Lowest level of a polyomino of 18 squares with attractive walls

· A B C D ·
· · E F G ·
H I J K L M
N O P Q R ·

In the union of these 18 unit squares, a particle has the energy ∫|∇ψ|² + ∮αψ², so that ∂ψ/∂n + αψ = 0 on the boundary. Here α = −0.5 on every wall. Bound the lowest eigenvalue λ, in the continuum. Then bound the probabilities of some well-occupied squares.

Bounds, including those on probabilities, are rounded outwards (lower ones down, upper ones up). Gaps and the probabilities' ranges come from the printed bounds.

A constant ψ gives λ ≤ (−0.5×22)/18 = −11/18. Along a straight run of squares, the energy per unit probability is at least the lowest level of an interval with the same length and end coefficients.

direction | runs | length | α at the ends | level ≥
along x | ABCD | 4 | −0.5, −0.5 | −0.360
along x | EFG | 3 | −0.5, −0.5 | −0.436
along x | HIJKLM | 6 | −0.5, −0.5 | −0.293
along x | NOPQR | 5 | −0.5, −0.5 | −0.318
along y | A, M | 1 | −0.5, −0.5 | −1.090
along y | BEJP, CFKQ, DGLR | 4 | −0.5, −0.5 | −0.360
along y | HN, IO | 2 | −0.5, −0.5 | −0.596

No square's two runs are cheaper than A's, so slicing gives λ ≥ −1.45.

From above, try a piecewise bilinear ψ with these corner values:

 · 19 11  6  3  4  ·
 · 20  8  3  2  3  ·
 2  2  2  2  2  3  6
 2  1  1  1  1  3  6
 2  2  1  1  2  3  ·

Summed over A to R, ∫|∇ψ|² = (622 + 204 + 52 + 12 + 136 + 4 + 6 + 4 + 6 + 6 + 6 + 16 + 54 + 4 + 4 + 0 + 4 + 16)/6 = 578/3 and ∫ψ² = (7876 + 1866 + 466 + 330 + 568 + 184 + 228 + 112 + 84 + 84 + 84 + 190 + 756 + 112 + 58 + 36 + 58 + 190)/36 = 6641/18. The integral of ψ² is 3284/3 where α = −0.5. So λ ≤ −6384/6641 ≤ −0.9613.

Hersch's method gives each shared edge its own number p, and adds p∫ψ² over that edge to the energy on one side and −p∫ψ² on the other, which changes nothing in total. Each square then separates into intervals with these Robin coefficients at their ends (α at walls), and λ is at least the lowest square's level. The table gives each interval's two coefficients and its ground state, with rounded constants and coordinates measured within the square, and adds up the exact levels, each rounded down.

square | x ends: ground state | y ends: ground state | level ≥
A | (−0.5, 1): 1 + 1.00(1−x) | (−0.5, −0.5): cosh(1.04y − 0.52) | −1.090
B | (−1, 0.77): cosh(1.04(1−x) + 0.95) | (0.98, −0.5): sinh(0.0929y + 0.095) | −1.078 − 0.009 = −1.087
C | (−0.77, 0.21): cosh(0.936(1−x) + 0.23) | (0.58, −0.5): sinh(0.452y + 1.0) | −0.877 − 0.205 = −1.082
D | (−0.21, −0.5): cosh(0.884x − 0.24) | (0.41, −0.5): cosh(0.551y + 0.96) | −0.781 − 0.304 = −1.085
E | (−0.5, 0.62): sinh(0.428(1−x) + 0.85) | (1.2, −0.98): sinh(0.946y + 1.1) | −0.183 − 0.895 = −1.078
F | (−0.62, 0.03): cosh(0.865(1−x) + 0.035) | (0.6, −0.58): sinh(0.571y + 1.8) | −0.750 − 0.326 = −1.076
G | (−0.03, −0.5): cosh(0.788x − 0.038) | (0.01, −0.41): cosh(0.681y + 0.015) | −0.621 − 0.465 = −1.086
H | (−0.5, 0.09): cosh(0.724(1−x) + 0.12) | (0.04, −0.5): cosh(0.751y + 0.053) | −0.525 − 0.564 = −1.089
I | (−0.09, −0.51): cosh(0.828x − 0.11) | (0.27, −0.5): cosh(0.628y + 0.46) | −0.686 − 0.395 = −1.081
J | (0.51, 0.2): cos(0.807x − 0.56) | (0.28, −1.2): cosh(1.32y + 0.22) | 0.650 − 1.736 = −1.086
K | (−0.2, −0.24): cosh(0.676x − 0.30) | (0.15, −0.6): cosh(0.794y + 0.19) | −0.458 − 0.631 = −1.089
L | (0.24, −1): cosh(1.14x + 0.21) | (0.25, −0.01): cos(0.469y − 0.49) | −1.306 + 0.219 = −1.087
M | (1, −0.5): 1 + 1.00x | (−0.5, −0.5): cosh(1.04y − 0.52) | −1.090
N | (−0.5, 0.18): cosh(0.676(1−x) + 0.27) | (−0.5, −0.04): cosh(0.793(1−y) − 0.050) | −0.458 − 0.629 = −1.087
O | (−0.18, −0.06): cosh(0.499(1−x) − 0.12) | (−0.5, −0.27): cosh(0.916(1−y) − 0.30) | −0.249 − 0.840 = −1.089
P | (0.06, −0.26): cosh(0.480x + 0.13) | (−0.5, −0.28): cosh(0.922(1−y) − 0.31) | −0.231 − 0.850 = −1.081
Q | (0.26, −0.47): cosh(0.597x + 0.47) | (−0.5, −0.15): cosh(0.851(1−y) − 0.18) | −0.357 − 0.725 = −1.082
R | (0.47, −0.5): cosh(0.517x + 1.5) | (−0.5, −0.25): cosh(0.905(1−y) − 0.28) | −0.268 − 0.820 = −1.088

Hence λ ≥ −1.090, set by A and M. Subdividing tightens this. Each row below uses the optimal p on its grid for the lower bound, and Rayleigh–Ritz with piecewise biquadratic functions for the upper one. Graded parts grow as 1:3:5:… from both ends.

parts per side | numbers p | functions | lower | upper | gap/(−upper) | time
1 | 25 | 95 | −1.088 | −1.054 | 3.2% | 6 ms
2 equal | 122 | 333 | −1.073 | −1.058 | 1.4% | 10 ms
4 graded | 532 | 1241 | −1.0649 | −1.0609 | 0.38% | 40 ms
8 graded | 2216 | 4785 | −1.0624 | −1.0612 | 0.11% | 0.2 s
16 graded | 9040 | 18785 | −1.06164 | −1.06136 | 0.026% | 0.8 s

Add a potential ±v where the ground state has probability P. As a trial state it gives λ(±v) ≤ λ ± vP, so with λ ≤ −1.06136, Hersch's lower bounds on λ(+v) and λ(−v) confine P.

place | v | λ(+v) ≥ | λ(−v) ≥ | proved range of P | best trial state
A | 0.02 | −1.04830 | −1.07579 | 65.3% to 72.2% | 68.8%
B | 0.1 | −1.04900 | −1.07524 | 12.3% to 13.9% | 13.1%
M | 0.05 | −1.06029 | −1.06439 | 2.1% to 6.1% | 3.9%
E | 0.2 | −1.05564 | −1.06851 | 2.8% to 3.6% | 3.2%